Which excitation classes a density-matrix bound needs: 1,2-dioxetane (C₂H₄O₂), (8e, 8o)

The model geometry is C2v, with these bond lengths in Å: C1–C2 1.52; C1–O2, C2–O1 1.44; O1–O2 1.43; C1–H1, C1–H2, C2–H3, C2–H4 1.09. Angle: H1–C1–C2 117°. Dihedrals: H1–C1–C2–O1 −113°, O2–C1–C2–O1 0°. H is the Coulomb Hamiltonian of 8 electrons in the 8 natural orbitals of a ¹A₁ CASSCF/def2-SVP solution, with 12 inner orbitals (4 a₁, 2 a₂, 2 b₁, 4 b₂) kept full. This finite model is defined by its integrals in double precision, and its lower bounds say nothing about the continuum.

Orbitals (C2v labels; main atomic weights):
1 (a₁): σ(C1–C2); C 2p 59%, O 2p 20%
2 (a₁): σ(C–C, C–O); C 2p 53%, O 2p 44%
3 (b₂): mixed; O 2p 63%, C 2p 27%
4 (a₁): σ(O1–O2); O 2p 96%
5 (b₂): σ*(O1–O2); O 2p 86%, O 2s 10%
6 (a₁): σ*(C–O); C 2p 46%, O 2p 26%
7 (b₂): σ*(C–O); C 2p 49%, O 2p 27%
8 (b₂): σ*(C1–C2); C 2p 68%, C 2s 28%

The determinant Φ with occupations |22220000⟩ lies at −227.4490 hartree. E is H's lowest singlet eigenvalue, in millihartree (mEh) from there, and −E will be called the correlation energy. If operators are sorted by whether each index is filled or empty in Φ, which classes tighten the lower bound?

Energy bounds are rounded outwards (lower ones down, upper ones up). The gaps and percentages that follow come from the printed numbers.

⟨H⟩ is linear in the one- and two-electron density matrices (the moments), so its minimum under conditions that every state obeys is a lower bound, here certified in interval arithmetic. The minimizing moments are called the optimum. With annihilators a, occupations n = a†a and their total N, ⟨B†B⟩ ≥ 0 for any linear combination B of monomials aa (D), a†a† (Q) or a†a (G). For aaa (T1) or a†aa (T2), the three-electron terms cancel in ⟨B†B + BB†⟩ ≥ 0. The moments are spin-invariant, and obey the sum rules ⟨X(N − 8)⟩ = ⟨XS_z⟩ = 0 for X = 1 or a†a.

Full CI (900 ¹A₁ functions) gives a state Ψ with the leading weights |22220000⟩ 0.930, |22202000⟩ 0.025, |21120110⟩ 0.0084, |22111100⟩ 0.0064, |11220002⟩ 0.0034, |22020020⟩ 0.0033 and occupations 1.983, 1.971, 1.967, 1.935, 0.065, 0.032, 0.027, 0.020. Ψ proves E ≤ −133.264 and is numerically exact, so a lower bound's gap to that is its own slack. DQG gives E ≥ −144.90 in 0.3 s, a gap of 11.636 mEh, or 8.7% of the correlation energy.

Write o for an annihilator on the filled orbitals 1, 2, 3 and 4, and v for one on the empty 5, 6, 7 and 8. The column Φ has ⟨B†B⟩, or ⟨B†B + BB†⟩, in Φ for a monomial B on distinct spin orbitals. Moments are uncertified. Barring one class of monomials from the B of DQG gives:
class | monomials | Φ | E ≥ without it | factor on the gap
oo (D) | C(8,2) = 28 | 1 | −148.10 | ×1.28
ov (D) | 8×8 = 64 | 0 | −145.69 | ×1.07
vv (D) | C(8,2) = 28 | 0 | −148.14 | ×1.28
o†o† (Q) | C(8,2) = 28 | 0 | −148.08 | ×1.27
o†v† (Q) | 8×8 = 64 | 0 | −145.35 | ×1.04
v†v† (Q) | C(8,2) = 28 | 1 | −148.05 | ×1.27
o†o (G) | 8×8 = 64 | 0 | −357 | ×19.2
o†v (G) | 8×8 = 64 | 0 | −574 | ×37.9
v†o (G) | 8×8 = 64 | 1 | −536 | ×34.6
v†v (G) | 8×8 = 64 | 0 | −437 | ×26.1

Without vv, the optimum violates D, for example on orbitals 4 [σ(O1–O2)], 5 [σ*(O1–O2)] and 7 [σ*(C–O)]. Take B₁ = a₄↓a₄↑, B₂ = a₅↓a₅↑ and B₃ = a₇↓a₇↑.
rounded mean of | Ψ | optimum
B₁†B₁ = n₄↑n₄↓ | 0.962 | 0.961
B₂†B₂ = n₅↑n₅↓ | 0.027 | 0.028
B₃†B₃ = n₇↑n₇↓ | 0.005 | 0.005
B₁†B₂ = a†₄↑a†₄↓a₅↓a₅↑ | −0.158 | −0.163
B₁†B₃ = a†₄↑a†₄↓a₇↓a₇↑ | −0.005 | −0.036
B₂†B₃ = a†₅↑a†₅↓a₇↓a₇↑ | 0.002 | −0.010
For B = B₁ + 4B₂ + 4B₃, the last column gives ⟨B†B⟩ = 0.961 + 16×0.028 + 16×0.005 − 8×0.163 − 8×0.036 − 32×0.010 = −0.423, against 0.234 in Ψ.

Without o†o†, the optimum violates Q, for example on orbitals 3 [mixed], 4 [σ(O1–O2)] and 5 [σ*(O1–O2)]. Take B₁ = a†₅↑a†₅↓, B₂ = a†₄↑a†₄↓ and B₃ = a†₃↑a†₃↓.
rounded mean of | Ψ | optimum
B₁†B₁ = (1−n₅↑)(1−n₅↓) = 1 − n₅↑ − n₅↓ + n₅↑n₅↓ | 0.962 | 0.960
B₂†B₂ = (1−n₄↑)(1−n₄↓) = 1 − n₄↑ − n₄↓ + n₄↑n₄↓ | 0.026 | 0.027
B₃†B₃ = (1−n₃↑)(1−n₃↓) = 1 − n₃↑ − n₃↓ + n₃↑n₃↓ | 0.007 | 0.006
B₁†B₂ = a₅↓a₅↑a†₄↑a†₄↓ = a†₄↑a†₄↓a₅↓a₅↑ | −0.158 | −0.163
B₁†B₃ = a₅↓a₅↑a†₃↑a†₃↓ = a†₃↑a†₃↓a₅↓a₅↑ | −0.014 | −0.048
B₂†B₃ = a₄↓a₄↑a†₃↑a†₃↓ = a†₃↑a†₃↓a₄↓a₄↑ | 0.003 | −0.006
For B = B₁ + 4B₂ + 4B₃, the last column gives ⟨B†B⟩ = 0.960 + 16×0.027 + 16×0.006 − 8×0.163 − 8×0.048 − 32×0.006 = −0.392, against 0.210 in Ψ.

Without o†v, the optimum violates G, for example on orbitals 2 [σ(C–C, C–O)], 3 [mixed] and 6, 7 [σ*(C–O)]. Take B₁ = a†₇↓a₃↓, B₂ = a†₃↑a₇↑ and B₃ = a†₂↑a₆↑.
rounded mean of | Ψ | optimum
B₁†B₁ = n₃↓(1−n₇↓) = n₃↓ − n₃↓n₇↓ | 0.977 | 0.900
B₂†B₂ = (1−n₃↑)n₇↑ = n₇↑ − n₃↑n₇↑ | 0.007 | 0.083
B₃†B₃ = (1−n₂↑)n₆↑ = n₆↑ − n₂↑n₆↑ | 0.006 | 0.082
B₁†B₂ = a†₃↓a₇↓a†₃↑a₇↑ = a†₃↑a†₃↓a₇↓a₇↑ | −0.058 | −0.271
B₁†B₃ = a†₃↓a₇↓a†₂↑a₆↑ = a†₂↑a†₃↓a₇↓a₆↑ | 0.051 | 0.238
B₂†B₃ = a†₇↑a₃↑a†₂↑a₆↑ = −a†₂↑a†₇↑a₆↑a₃↑ | −0.006 | 0.002
For B = B₁ + 2B₂ − 2B₃, the last column gives ⟨B†B⟩ = 0.900 + 4×0.083 + 4×0.082 − 4×0.271 − 4×0.238 − 8×0.002 = −0.492, against 0.641 in Ψ.

Now add one three-index class to DQG. An eigenvalue is the least value of a condition's mean square over B with coefficients of norm 1, here at the DQG optimum (– if above −10⁻⁵).
class | monomials | Φ | eigenvalue | E ≥ | gap closed
ooo (T1) | C(8,3) = 56 | 1 | – | −144.90 | 0%
oov (T1) | C(8,2)×8 = 224 | 0 | −0.0046 | −140.96 | 34%
ovv (T1) | 8×C(8,2) = 224 | 0 | −0.0037 | −140.93 | 34%
vvv (T1) | C(8,3) = 56 | 1 | – | −144.90 | 0%
o†oo (T2) | 8×C(8,2) = 224 | 0 | −0.00058 | −144.90 | 0%
o†ov (T2) | 8×8×8 = 512 | 0 | −0.0049 | −140.95 | 34%
o†vv (T2) | 8×C(8,2) = 224 | 1 | – | −144.90 | 0%
v†oo (T2) | 8×C(8,2) = 224 | 1 | – | −144.90 | 0%
v†ov (T2) | 8×8×8 = 512 | 0 | −0.0048 | −140.91 | 34%
v†vv (T2) | 8×C(8,2) = 224 | 0 | – | −144.90 | 0%

Within v†ov, the DQG optimum violates T2, for example on orbitals 3 [mixed], 4 [σ(O1–O2)], 5 [σ*(O1–O2)] and 6 [σ*(C–O)]. Take B₁ = a†₆↓a₅↑a₃↑ and B₂ = a†₅↓a₅↑a₄↑ (braces are anticommutators).
rounded mean of | Ψ | DQG
{B₁†, B₁} = n₃↑n₅↑(1−n₆↓) + (1−n₃↑)(1−n₅↑)n₆↓ = n₆↓ + n₃↑n₅↑ − n₃↑n₆↓ − n₅↑n₆↓ | 0.0344 | 0.0287
{B₂†, B₂} = n₄↑n₅↑(1−n₅↓) + (1−n₄↑)(1−n₅↑)n₅↓ | 0.0013 | 0.0003
{B₁†, B₂} = −[n₅↑ + (1−n₅↑)]a†₃↑a†₅↓a₆↓a₄↑ = −a†₃↑a†₅↓a₆↓a₄↑ | −0.0045 | −0.0081
In the last column the cross term's size exceeds the Cauchy–Schwarz limit √(0.0287×0.0003) = 0.0029. For B = B₁ + 3B₂, ⟨B†B + BB†⟩ = 0.0287 + 9×0.0003 − 6×0.0081 = −0.0172, against 0.0191 in Ψ. Alone, this 2×2 block gives E ≥ −144.76, closing 1.2% of the gap.

Two classes in the same B also bring their cross terms. The best six of the 21 pairs within T1 or T2:
pair | their separate shares | E ≥ | gap closed
o†oo with v†ov | 0% and 34% | −138.39 | 56%
o†ov with v†vv | 34% and 0% | −138.52 | 55%
o†vv with v†ov | 0% and 34% | −138.74 | 53%
o†ov with v†ov | 34% and 34% | −139.28 | 48%
oov with ovv | 34% and 34% | −139.32 | 48%
o†ov with v†oo | 34% and 0% | −139.35 | 48%

Across o†oo and v†ov, the DQG optimum violates T2, for example on orbitals 3 [mixed], 4 [σ(O1–O2)], 5 [σ*(O1–O2)] and 6 [σ*(C–O)]. Take B₁ = a†₄↓a₄↑a₃↑ and B₂ = a†₆↓a₅↑a₄↑.
rounded mean of | Ψ | DQG
{B₁†, B₁} = n₃↑n₄↑(1−n₄↓) + (1−n₃↑)(1−n₄↑)n₄↓ = n₄↓ + n₃↑n₄↑ − n₃↑n₄↓ − n₄↑n₄↓ | 0.0043 | 0.0036
{B₂†, B₂} = n₄↑n₅↑(1−n₆↓) + (1−n₄↑)(1−n₅↑)n₆↓ | 0.0010 | 0.0001
{B₁†, B₂} = −[n₄↑ + (1−n₄↑)]a†₃↑a†₆↓a₅↑a₄↓ = −a†₃↑a†₆↓a₅↑a₄↓ | 0.0006 | 0.0031
In the last column the cross term's size exceeds the Cauchy–Schwarz limit √(0.0036×0.0001) = 0.0006. For B = B₁ − B₂, ⟨B†B + BB†⟩ = 0.0036 + 0.0001 − 2×0.0031 = −0.0025, against 0.0041 in Ψ. Alone, this 2×2 block gives E ≥ −144.87, closing 0.3% of the gap.

Across o†ov and v†vv, the DQG optimum violates T2, for example on orbitals 3 [mixed], 4 [σ(O1–O2)], 5 [σ*(O1–O2)] and 6 [σ*(C–O)]. Take B₁ = a†₅↓a₆↑a₅↑ and B₂ = a†₃↓a₅↑a₄↑.
rounded mean of | Ψ | DQG
{B₁†, B₁} = n₅↑(1−n₅↓)n₆↑ + (1−n₅↑)n₅↓(1−n₆↑) = n₅↓ − n₅↑n₅↓ + n₅↑n₆↑ − n₅↓n₆↑ | 0.0041 | 0.0031
{B₂†, B₂} = (1−n₃↓)n₄↑n₅↑ + n₃↓(1−n₄↑)(1−n₅↑) | 0.0009 | 0.0010
{B₁†, B₂} = −[n₅↑ + (1−n₅↑)]a†₃↓a†₆↑a₅↓a₄↑ = −a†₃↓a†₆↑a₅↓a₄↑ | 0.0006 | 0.0031
In the last column the cross term's size exceeds the Cauchy–Schwarz limit √(0.0031×0.0010) = 0.0018. For B = B₁ − B₂, ⟨B†B + BB†⟩ = 0.0031 + 0.0010 − 2×0.0031 = −0.0021, against 0.0038 in Ψ. Alone, this 2×2 block gives E ≥ −144.88, closing 0.2% of the gap.

From the best pair, classes are added according to the eigenvalue that they expose at the last optimum.
added | eigenvalue | spin-adapted operators | E ≥ | gap over −E | DQG gap closed | seconds
o†oo, v†ov | −0.0067 | 280 | −138.39 | 3.8% | 56% | 0.8
o†vv | −0.0053 | 368 | −136.26 | 2.2% | 74% | 1.5
o†ov | −0.0014 | 560 | −135.084 | 1.4% | 84% | 3.9
v†vv | −0.00062 | 648 | −134.343 | 0.81% | 91% | 5.7
v†oo | −0.00011 | 736 | −133.892 | 0.47% | 95% | 6.7
ooo, oov, ovv, vvv | not calculated | 960 | −133.892 | 0.47% | 95% | 5.5

With 29% of the operators, o†oo and v†ov bring 59% of what all of T1 and T2 bring.